Quantum Max Cut on a hexagonal antiprism

On 12 qubits, hᵢⱼ = (1 − SWAPᵢⱼ)/2 projects on a singlet. Bound the top eigenvalue λ of Σ hᵢⱼ over the 24 edges 1–2, 1–6, 1–7, 1–8, 2–3, 2–8, 2–9, 3–4, 3–9, 3–10, 4–5, 4–10, 4–11, 5–6, 5–11, 5–12, 6–7, 6–12, 7–8, 7–12, 8–9, 9–10, 10–11, 11–12.

Bounds are rounded outwards (lower ones down, upper ones up). Percentages come from the printed bounds, and the share of λ that the matching achieves is rounded down.

Any state's score bounds λ from below. A maximum cut, {1,3,5,8,10,12} | {2,4,6,7,9,11}, misses 1–8, 2–9, 3–10, 4–11, 5–12, 6–7, and scores 18/2 as a product state. Singlets on the matching 1–8, 2–9, 3–10, 4–11, 5–12, 6–7 leave 1/4 on the other edges, and score 6 + 18/4 = 10.5.

From above, a star of d edges has Σh ≤ (d+1)/2, so the positive parts of 2⟨h⟩ − 1 form a fractional matching. Its dual, yᵢ + yⱼ ≥ 1 with y = 1/2 on every vertex, gives λ ≤ (24 + 6)/2 = 15.

Squares of Hermitian operators are nonnegative, and expand by h² = h and {hᵢⱼ, hᵢₖ} = (hᵢⱼ + hᵢₖ − hⱼₖ)/2. Images are under the 24 symmetries generated by (1 2)(3 6)(4 5)(7 9)(10 12), (1 6 5 4 3 2)(7 12 11 10 9 8) and (1 7 6 12 5 11 4 10 3 9 2 8).
  (10 − 5(h₁,₂ + h₁,₆) − 4(h₁,₇ + h₁,₈))² = 100 − 42.5(h₁,₂ + h₁,₆) − 36(h₁,₇ + h₁,₈) − 12.5h₂,₆ − 10(h₂,₇ + h₂,₈ + h₆,₇ + h₆,₈) − 8h₇,₈, weight 3, 12 images
  (3 − 2(h₁,₂ + h₁,₈ + h₂,₈))² = 9 − 6(h₁,₂ + h₁,₈ + h₂,₈), weight 1, 12 images
The weighted sum is ≥ 0, with constant 12×3×100 + 12×9 = 3708. Dropping non-edges, each coefficient of −h should reach 288:
  12 edges like 1–2: 2×3×42.5 + 3×8 + 6 = 285, short by 3 each
  12 edges like 1–7: 2×3×36 + 2×3×10 + 2×6 = 288
Since h ≤ 1, λ ≤ (3708 + 36)/288 = 13.

Diagonalization certifies 11.89616 ≤ λ ≤ 11.89617. Measured from the lower end, the stars are 26% off and these squares 9.3%. At level k of a hierarchy, a semidefinite program finds the best sum of squares of degree-k polynomials in Paulis or swaps:
  Pauli level 1 (6 moments): λ ≤ 15.0001, 26% off
  swap level 1 (90 moments): λ ≤ 12.3104, 3.5% off
  Pauli level 2 (90 moments, 0.2 s): λ ≤ 12.0566, 1.3% off
  swap level 1 plus products of two edges (518 moments, 2 s): λ ≤ 11.89617, <0.001% off

Uncertified ⟨h⟩ at swap level 1 (in brackets, the top eigenstate), for one edge of each symmetry class: 0.66 (0.67) on 1–2, 0.36 (0.32) on 1–7.

Total spin 6 scores 0. For each lower total spin S, the top eigenvalue, and its bound from swap level 1 with ⟨hS²⟩ = S(S+1)⟨h⟩ imposed:
  S = 5, irrep [11,1], dimension 12 − 1 = 11: 3; bound 3.418
  S = 4, irrep [10,2], dimension 66 − 12 = 54: 5.952; bound 6.447
  S = 3, irrep [9,3], dimension 220 − 66 = 154: 8.243; bound 8.794
  S = 2, irrep [8,4], dimension 495 − 220 = 275: 10.223; bound 10.552
  S = 1, irrep [7,5], dimension 792 − 495 = 297: 11.223; bound 11.725
  S = 0, irrep [6,6], dimension 924 − 792 = 132: 11.896; bound 12.311
Only S = 0 has a bound reaching λ.

By the printed squares alone, the matching achieves 10.5/13 ≥ 80.7% of λ.